Handy–Bessis bounds for the asymmetric double well x⁸ + 3x⁷ + x⁶

A particle on the whole line has H = p² + V, with V = x⁸ + 3x⁷ + x⁶ and ħ = 2m = 1. V has a local minimum of −90.3 at x ≈ −2.30; a local minimum of 0 at x = 0; a local maximum of 1.54×10⁻⁴ at x ≈ −0.326. Bound the lowest level, E₀.

Bounds, including derived ones, are rounded outwards (lower ones down, upper ones up). Widths come from the printed numbers.

The lowest state has no node, so μₜ = ∫xᵗψ dx are the moments of a positive measure. For a test function h, (H − E)h = R with
  R = −h″ + (x⁸ + 3x⁷ + x⁶ − E)h.
At E = E₀, ∫Rψ dx = 0. Taking h = xᵗ gives
  μₜ₊₈ + 3μₜ₊₇ + μₜ₊₆ − Eμₜ − t(t − 1)μₜ₋₂ = 0
With μ₀ = 1, in terms of E, μ₁, μ₂, μ₃, μ₆ and μ₇,
  μ₈ = E − μ₆ − 3μ₇
  μ₉ = −3E + Eμ₁ + 3μ₆ + 8μ₇
  μ₁₀ = 2 + 8E − 3Eμ₁ + Eμ₂ − 8μ₆ − 21μ₇
  μ₁₁ = −6 − 21E + 6μ₁ + 8Eμ₁ − 3Eμ₂ + Eμ₃ + 21μ₆ + 55μ₇

Their Hankel matrix must be positive. For instance,
  μ₆μ₈ − μ₇² = Eμ₆ − μ₆² − 3μ₆μ₇ − μ₇² ≥ 0
  μ₈μ₁₀ − μ₉² = 2E − E² + 3E²μ₁ + E²μ₂ − 2μ₆ + 2Eμ₆ − 6μ₇ + 3Eμ₇ − E²μ₁² − 3Eμ₁μ₆ − 7Eμ₁μ₇ − Eμ₂μ₆ − 3Eμ₂μ₇ − μ₆² − 3μ₆μ₇ − μ₇² ≥ 0
Where that fails, some h has R > 0, which the integral above forbids at E₀. At E = −80,
  h = x⁴ + 9x³ + 30x² + 43.9x + 23.857
  h″ = 12x² + 54x + 60
  R = x¹² + 12x¹¹ + 58x¹⁰ + 142.9x⁹ + 185.557x⁸ + 115.471x⁷ + 23.857x⁶ + 80x⁴ + 720x³ + 2388x² + 3458x + 1848.56
R is positive, with minimum 0.016 at x ≈ −2.31. As h > 0 too, the local energy E + R/h exceeds E, and E₀ > −80 (Barta).
At E = −63,
  h = x⁸ + 15x⁷ + 96.6x⁶ + 348.7x⁵ + 771.8x⁴ + 1073.82x³ + 919.7x² + 445.877x + 94.697
  h″ = 56x⁶ + 630x⁵ + 2898x⁴ + 6974x³ + 9261.6x² + 6442.92x + 1839.4
  R = x¹⁶ + 18x¹⁵ + 142.6x¹⁴ + 653.5x¹³ + 1914.5x¹² + 3737.92x¹¹ + 4912.96x¹⁰ + 4278.797x⁹ + 2415.028x⁸ + 1674.968x⁷ + 6124.497x⁶ + 21338.1x⁵ + 45725.4x⁴ + 60676.66x³ + 48679.5x² + 21647.331x + 4126.511
R is positive, with minimum 0.0044 at x ≈ −2.08. Here h changes sign at x ≈ −2.63 and −1.83. Kept only where h < 0, so that hR < 0, the test function is a trial state of energy below E, so E₀ < −63.
The table has the best bounds found as more moments are used, each with an exactly checked h. Diagonalization guides the search for E. The interval's width is relative to the first excitation energy, E₁ − E₀ ≈ 36.7.

moments up to | matrix size | E₀ | width | seconds
x⁸ | 5 | ≥ −91 | — | 0.02
x¹⁰ | 6 | ≥ −91 | — | 0.03
x¹² | 7 | ≥ −79 | — | 0.04
x¹⁴ | 8 | [−76, 2] | 2.1 | 0.08
x¹⁶ | 9 | [−75, −64.6] | 0.28 | 0.05
x²⁰ | 11 | [−70.1, −66.9] | 0.087 | 0.06
x²⁴ | 13 | [−69.33, −68.47] | 0.023 | 0.08
x²⁸ | 15 | [−69.05, −68.78] | 0.0074 | 0.1
x³² | 17 | [−68.942, −68.865] | 0.0021 | 0.2
x⁴⁰ | 21 | [−68.9105, −68.9049] | 1.5×10⁻⁴ | 0.5

Any positive factor may multiply both the measure and the test function, which changes the recursion. With moments up to x²⁰, and factors scaled to the diagonalized state's size:

factor | E₀ | width
exp(−0.02x²) | [−70.1, −66.8] | 0.090
exp(−0.05x²) | [−70.0, −66.7] | 0.090
exp(−0.1x²) | [−69.9, −66.5] | 0.093
exp(−0.002x⁴) | [−70.0, −66.9] | 0.084
exp(−0.005x⁴) | [−69.9, −66.9] | 0.082
exp(−0.01x⁴) | [−69.8, −66.8] | 0.082

With the factor exp(−0.01x⁴),
  R = −h″ + 0.08x³h′ + (x⁸ + 3x⁷ + 0.9984x⁶ + 0.12x² − E)h
  μₜ₊₈ + 3μₜ₊₇ + 0.9984μₜ₊₆ + 0.04(2t + 3)μₜ₊₂ − Eμₜ − t(t − 1)μₜ₋₂ = 0
At E = −77,
  h = x⁶ + 10x⁵ + 40x⁴ + 83x³ + 98.5x² + 69.64x + 25.43
  h′ = 6x⁵ + 50x⁴ + 160x³ + 249x² + 197x + 69.64
  h″ = 30x⁴ + 200x³ + 480x² + 498x + 197
  R = x¹⁴ + 13x¹³ + 70.9984x¹² + 212.984x¹¹ + 387.436x¹⁰ + 448.0072x⁹ + 333.2924x⁸ + 151.018576x⁷ + 119.989312x⁶ + 799.88x⁵ + 3077.58x⁴ + 6204.928x³ + 7107.5516x² + 4864.28x + 1761.11
R is positive, with minimum 0.076 at x ≈ −2.29. Also h > 0, so E₀ > −77.
At E = −63,
  h = x⁸ + 16x⁷ + 111x⁶ + 436.4x⁵ + 1064.5x⁴ + 1651.8x³ + 1594.78x² + 877.577x + 211.226
  h′ = 8x⁷ + 112x⁶ + 666x⁵ + 2182x⁴ + 4258x³ + 4955.4x² + 3189.56x + 877.577
  h″ = 56x⁶ + 672x⁵ + 3330x⁴ + 8728x³ + 12774x² + 9910.8x + 3189.56
  R = x¹⁶ + 19x¹⁵ + 159.9984x¹⁴ + 785.3744x¹³ + 2484.5224x¹² + 5281.00176x¹¹ + 7613.7368x¹⁰ + 7321.95412x⁹ + 4565.785352x⁸ + 2744.7788768x⁷ + 7616.2680384x⁶ + 27415.848x⁵ + 64180.0384x⁴ + 95510.9154x³ + 87722.48712x² + 45376.551x + 10117.678
R is positive, with minimum 0.0021 at x ≈ −2.05. Here h changes sign at x ≈ −2.64 and −1.84, so E₀ < −63.

moments up to | E₀ with this factor | width | seconds
x⁸ | ≥ −91 | — | 0.02
x¹⁰ | [−90, 274] | 9.9 | 0.05
x¹² | [−80, 1] | 2.2 | 0.04
x¹⁴ | [−75, −31] | 1.2 | 0.05
x¹⁶ | [−74, −65.1] | 0.24 | 0.04
x²⁰ | [−69.8, −66.8] | 0.082 | 0.07
x²⁴ | [−69.38, −68.61] | 0.021 | 0.1
x²⁸ | [−69.00, −68.76] | 0.0065 | 0.1
x³² | [−68.947, −68.881] | 0.0018 | 0.2
x⁴⁰ | [−68.9108, −68.9062] | 1.3×10⁻⁴ | 0.6

Together, these bounds put E₀ in [−68.9105, −68.9062].

Let E* be the lowest level for V = x⁸ + 1.5x⁷ + x⁶. With test functions exp(−0.01x⁴) h,
  R = −h″ + 0.08x³h′ + (x⁸ + 1.5x⁷ + 0.9984x⁶ + 0.12x² − E)h
  μₜ₊₈ + 1.5μₜ₊₇ + 0.9984μₜ₊₆ + 0.04(2t + 3)μₜ₊₂ − Eμₜ − t(t − 1)μₜ₋₂ = 0
  μ₈ = (1250E − 150μ₂ − 1248μ₆ − 1875μ₇)/1250
  μ₉ = (−3750E + 2500Eμ₁ + 450μ₂ − 500μ₃ + 3744μ₆ + 3129μ₇)/2500
At E = 0.9,
  h = x⁴ + 0.4x³ − 7x² − 1.5x + 13
  h′ = 4x³ + 1.2x² − 14x − 1.5
  h″ = 12x² + 2.4x − 14
  R = x¹² + 1.9x¹¹ − 5.4016x¹⁰ − 11.60064x⁹ + 3.7612x⁸ + 18.0024x⁷ + 13.4192x⁶ + 0.144x⁵ − 2.86x⁴ − 0.66x³ − 4.14x² − 1.05x + 2.3
R is positive, with minimum 0.71 at x ≈ 0.572. Also h > 0, so E* > 0.9.
At E = 1.6,
  h = x⁶ + x⁵ − 15x⁴ − 10x³ + 75x² + 25x − 97
  h′ = 6x⁵ + 5x⁴ − 60x³ − 30x² + 150x + 25
  h″ = 30x⁴ + 20x³ − 180x² − 60x + 150
  R = x¹⁴ + 2.5x¹³ − 12.5016x¹² − 31.5016x¹¹ + 45.024x¹⁰ + 127.516x⁹ + 15.98x⁸ − 120.02x⁷ − 105.0448x⁶ − 5.2x⁵ + 15x⁴ + x³ + 48.36x² + 20x + 5.2
R is positive, with minimum 2.7 at x ≈ −1.31. Here h changes sign at x ≈ −1.55 and 1.22, so E* < 1.6.
Moments up to x⁴⁰ put E* in [1.2741435, 1.2741471], and E* − E₀ in [70.18034, 70.18465].